Stretching zero-point energy of ethynethiol

Consider the 4 bonds of ethynethiol (SMILES C#CS), leaving out all other motion: 1 is C–C (1.215 Å, a = 1.89 Å⁻¹); 2 is C–S (1.699 Å, a = 1.72 Å⁻¹); 3 is C–H (1.074 Å, a = 1.87 Å⁻¹); 4 is S–H (1.357 Å, a = 1.78 Å⁻¹). With Δrᵢ a bond's extension and aᵢ its Morse parameter, let xᵢ = aᵢΔrᵢ ∈ ℝ, pᵢ = −i∂/∂xᵢ and yᵢ = 1 − exp(−xᵢ). Wilson's kinetic matrix and B3LYP/def2-SVP force constants, rounded and without couplings under 0.4%, give symmetric matrices g and f. In cm⁻¹, H = p·gp + y·fy, with

p·gp = 10p₁² + 5.72p₂² + 63.4p₃² + 54.7p₄² − 9.1p₁p₂ − 9.9p₁p₃ − 0.4p₂p₄,
y·fy = 118000y₁² + 39000y₂² + 46300y₃² + 31700y₄² + 5800y₁y₂ − 1200y₁y₃ − 930y₁y₄ + 1300y₂y₄.

Bound its lowest eigenvalue E. All claims are about this model, not about experiment.

Bounds, including any figure marked "at least", are rounded outwards (lower ones down, upper ones up); within lower bounds, ε and d·η/2 are rounded up, and the bonds' energies down. The percentages below come from the printed numbers.

Uncoupled, each bond would be a Morse oscillator with energy √(gᵢᵢfᵢᵢ) − gᵢᵢ/4, in all 1083.778 + 470.883 + 1697.457 + 1303.136 = 4555.254. Since |2gᵢⱼpᵢpⱼ| ≤ ε(gᵢᵢpᵢ² + gⱼⱼpⱼ²) for ε = |gᵢⱼ|/√(gᵢᵢgⱼⱼ), and likewise for f, paying for the cross terms leaves the shares (0.201, 0.386, 0.803, 0.988) of the gᵢᵢ and (0.94, 0.938, 0.991, 0.973) of the fᵢᵢ. So E ≥ 471.67 + 283.64 + 1515.64 + 1277.58 = 3548.53, and with one quantum in bond 2 the next level is at least 4112.52.

Completing a square with any vector field F(x) gives p·gp ≥ div F − F·g⁻¹F. Take F = N(y − η) for a matrix N with diagonal d, so that div F = Σdᵢ(1 − yᵢ), and put η = f⁻¹d/2. What remains is a quadratic form, and

E ≥ tr N − d·η/2 whenever f − Nᵀg⁻¹N ⪰ 0.

For N = diag(632.4, 226.8, 1533.5, 1311.3) that matrix has the pivots 51300, 19500, 306, 2.59, and E ≥ 3704 − 27.43. The choice N = √(gf) makes the matrix vanish. Its trace is half the sum of the harmonic frequencies 723.9, 2161.5, 2633.8, 3474.7, which before their rounding is at least 4497.01. It has d = (1055.50, 416.33, 1708.42, 1316.76) and η = (0.00453, 0.00465, 0.0185, 0.0207), whose unrounded values give d·η/2 ≤ 32.83.

From above, take the product of exp(−bᵢ(1 − mᵢ)xᵢ + bᵢyᵢ), with b = (108.6, 82.57, 27.02, 24.07) and means ⟨y⟩ = m = (0.00465, 0.00536, 0.0186, 0.0207). Its energy is 2260.65 (kinetic) + 2261.35 (variances) + 33.37 (m·fm). Ritz's method multiplies it by polynomials in y. Each distance below is to the best opposite bound, 4464.18 or 4464.38, relative to the anharmonic correction 32.83.

method | bound | distance | time
N diagonal | ≥ 3676.57 | 2400% | 20 ms
N on bonds that meet (10 entries) | ≥ 4454.8 | 29% | 20 ms
N full (16 entries) | ≥ 4464.18 | 0.61% | 7 ms
degree 0 (1 function) | ≤ 4555.4 | 278% | 30 ms
degree 2 (15 functions) | ≤ 4471.2 | 21% | 30 ms
degree 4 (70 functions) | ≤ 4464.97 | 2.4% | 40 ms
degree 6 (210 functions) | ≤ 4464.44 | 0.79% | 50 ms
degree 8 (495 functions) | ≤ 4464.39 | 0.64% | 50 ms
degree 12 (1820 functions) | ≤ 4464.38 | 0.61% | 80 ms

Temple's inequality cannot start, since 4112.52 is 352 below the trial energy. So 4464.18 ≤ E ≤ 4464.38 for ethynethiol, and the uncoupled value is too high by at least 90.

Forcing some entries of N to zero, and maximizing its trace again, shows what the 5 kinds of pair with the largest |NᵢⱼNⱼᵢ| are worth; the loss is the fall in the lower bound. Couplings are relative to the geometric mean of the diagonal, and the correlation of the y's is the Ritz state's.

pairs | bonds | in g | in f | correlation | loss
(1,2) | C–C, C–S | −0.602 | 0.043 | −0.330 | 450
(1,3) | C–C, C–H | −0.197 | −0.008 | −0.095 | 240
(2,3) | C–S, C–H | 0 | 0 | −0.016 | 7.7
(1,4) | C–C, S–H | 0 | −0.008 | 0.005 | 1.4
(2,4) | C–S, S–H | −0.011 | 0.018 | −0.014 | 0.32

For other masses, recalculate the full N, and the Ritz value at degree 12 with b and m adapted to the new g. A deuteron on bond 3 makes g₃₃ = 34.18 and 4005.77 ≤ E ≤ 4005.99. A deuteron on bond 4 makes g₄₄ = 28.22 and 4099.77 ≤ E ≤ 4099.97. In this model deuterium therefore prefers bond 3 (C–H), by at least 93 cm⁻¹.

Gaps and ratios use the printed bounds unless stated. Intermediate decimals and uncertified values are each rounded from full precision. The final lower bound is that of the full N, kept to eight decimals.